Bose–Hubbard model on the lattice of corner-sharing octahedra at fixed chemical potential: moment bootstrap

Each site of the infinite lattice of corner-sharing octahedra (the anion sites of a cubic perovskite) holds any number of bosons, n = b†b. A site has 8 neighbours.
H = −Σ_⟨ij⟩ (b_i†b_j + h.c.) + 10 Σ n_i(n_i − 1) − 13 Σ n_i.
Bound e, the lowest energy per site over all particle numbers.

Bounds and proved ranges are rounded outwards (lower ends down, upper ends up). Gaps come from the rounded bounds.

For a first lower bound, dropping (b_i − b_j)†(b_i − b_j) ≥ 0 from every bond leaves 10n(n − 1) − 21n on each site. For n = 0, 1, 2, … this convex function starts 0, −21, −22, −3, 36, so e ≥ −22.

Trial states give the upper bounds −16.64 from a mean-field product with ⟨n⟩ = 1.38 and |⟨b⟩| = 1.02; −16.68 from a product of clusters of 4 sites.

The bootstrap works with the moments of a large periodic lattice's ground state, which stays a ground state when averaged over the space group, complex conjugation and the global phase. Let 1 be a neighbour of site 0, and average over the choices. Then
e = −13⟨n⟩ + 10⟨b†²b²⟩ − 8⟨b₀†b₁⟩.
Minimizing this under constraints that the ground state obeys gives a lower bound. For any operators O, the matrix ⟨O†O′⟩ is positive (positivity), and ⟨[H, O]⟩ = 0 (stationarity). As no O can lower the energy, the matrix G(O, O′) = ½⟨O†[H, O′] + O′†[H, O]⟩ is positive too (stability). For example,
G(b, b) = 13⟨n⟩ − 20⟨b†²b²⟩ + 8⟨b₀†b₁⟩
G(b†, b†) = −13 + 27⟨n⟩ + 20⟨b†²b²⟩ − 8⟨b₀†b₁⟩
G(n, n) = 8⟨b₀†b₁⟩
G(b², b²) = 6⟨b†²b²⟩ − 40⟨b†³b³⟩ + 16⟨b₀†²b₀b₁⟩
G(b†b², b†b²) = −7⟨b†²b²⟩ − 47⟨b†³b³⟩ − 20⟨b†⁴b⁴⟩ + 16⟨b₀†²b₀b₁⟩ + 8⟨b₀†³b₀²b₁⟩
G(b†², b†²) = −12 + 216⟨n⟩ + 234⟨b†²b²⟩ + 40⟨b†³b³⟩ − 32⟨b₀†b₁⟩ − 16⟨b₀†²b₀b₁⟩
G(b, b†b²) = −7⟨b†²b²⟩ − 20⟨b†³b³⟩ + 8⟨b₀†²b₀b₁⟩

The first rung is positivity for the operators 1, b₀², b₀³, and b, b† and n on site 0 and its 8 neighbours. Later rungs add stationarity and stability, which grow with the moments in use, and these groups of operators with their adjoints (not counting any that the first rung has):
hops (16 operators): b_i†b_j, n_j on bonds at site 0
cubics (82 operators): b_i, n_i b_i, n_i b_j, b_i†b_j² on the hops' bonds
pairs (33 operators): b_i², b_i b_j there
quartics (49 operators): b_i†²b_i², b_i†²b_i b_j, n_i n_j there
integers: ⟨O†(n₀ − m)(n₀ − m − 1)O′⟩ is positive, for m = 0…3 and O of degree 2 or less
Each dual certificate is checked in interval arithmetic. Its residual is controlled by a priori bounds ⟨b†ᵏbᵏ⟩ ≤ 2.1, 2.2, 1.6, 1.2, … for k = 1, 2, …, which follow from G(bᵏ, bᵏ) ≥ 0.

Each row keeps the earlier constraints. Where there was a choice, the first column shows the gap that each candidate would leave, and the best was taken. Gaps to −16.68 are relative to the size of the best trial state's hopping energy, which is 8.31.
gap if added | added | moments | largest matrix | e ≥ | gap | seconds (other candidates excluded)
– | first rung | 13 | 10 | −24.03 | 88% | 0.04
– | stationarity and stability | 23 | 10 | −24.03 | 88% | 0.03
hops 17%, cubics 22%, pairs 88%, quartics 53%, integers 64% | hops | 129 | 26 | −18.11 | 17% | 0.1
cubics 12%, pairs 13%, quartics 7.9%, integers 17% | quartics | 346 | 75 | −17.34 | 7.9% | 0.7
cubics 7.2%, pairs 7.9%, integers 7.6% | cubics | 990 | 75 | −17.28 | 7.2% | 8
pairs 7.2%, integers 6.7% | integers | 990 | 75 | −17.24 | 6.7% | 7
– | pairs | 990 | 75 | −17.24 | 6.7% | 8
The last rung has 51 stationarity equations. Its gap is 14% without stability, 12%* without quartics, 9.6% without hops, 7.5% without cubics, 7.2% without integers, 6.9% without stationarity and still 6.7% without pairs. An asterisk means that the solver stalled short of the optimum, and the entry is the best that was certified with those constraints or some of them.

Some optimal moments of the first and last rungs follow. They are uncertified, and quantities at an optimum use their unrounded values. Extremizing a moment on the last rung, with the energy held below the best trial state's, proves a range for it. A dash marks a first-rung moment that isn't in e, or a range that wasn't calculated.
moment | first rung | last rung | proved range
⟨n⟩ | 1.55 | 1.39 | 1.23 to 1.49
⟨b†²b²⟩ | 0.85 | 0.95 | 0.62 to 1.16
⟨b₀†b₁⟩ | 1.55 | 1.08 | 0.84 to 1.18
⟨n₀n₁⟩ | – | 1.888 | –
⟨b†³b³⟩ | – | 0.219 | –
At the last optimum, G(b, b†b²)² ≤ G(b, b) G(b†b², b†b²) reads 2.14² ≤ 7.70 × 2.97. The density is strictly between 1 and 2, which excludes a Mott insulator of integer filling. In all, −17.24 ≤ e ≤ −16.68. Fitted to the last rung's moments, the operator A ≈ b₀ + 1.26n₀b₀ − 0.24 Σ_j b_j + 0.05n₀ Σ_j b_j − 0.11 Σ_j n_j b_j has ⟨A†A⟩ = 0.0052 before rounding, against 1.4 for its first term alone, so its square is a nearly tight constraint.

With stationarity, stability, hops, quartics and cubics added, at other chemical potentials:
coefficient of Σ n | e ≥ | trial state's e | ⟨n⟩
−3 | −5.94 | −5.44 | 0.73 to 1.02
−8 | −10.96 | −10.44 | 0.97 to 1.27
−18 | −24.92 | −24.23 | 1.49 to 1.79
−23 | −33.84 | −33.12 | 1.76 to 2.04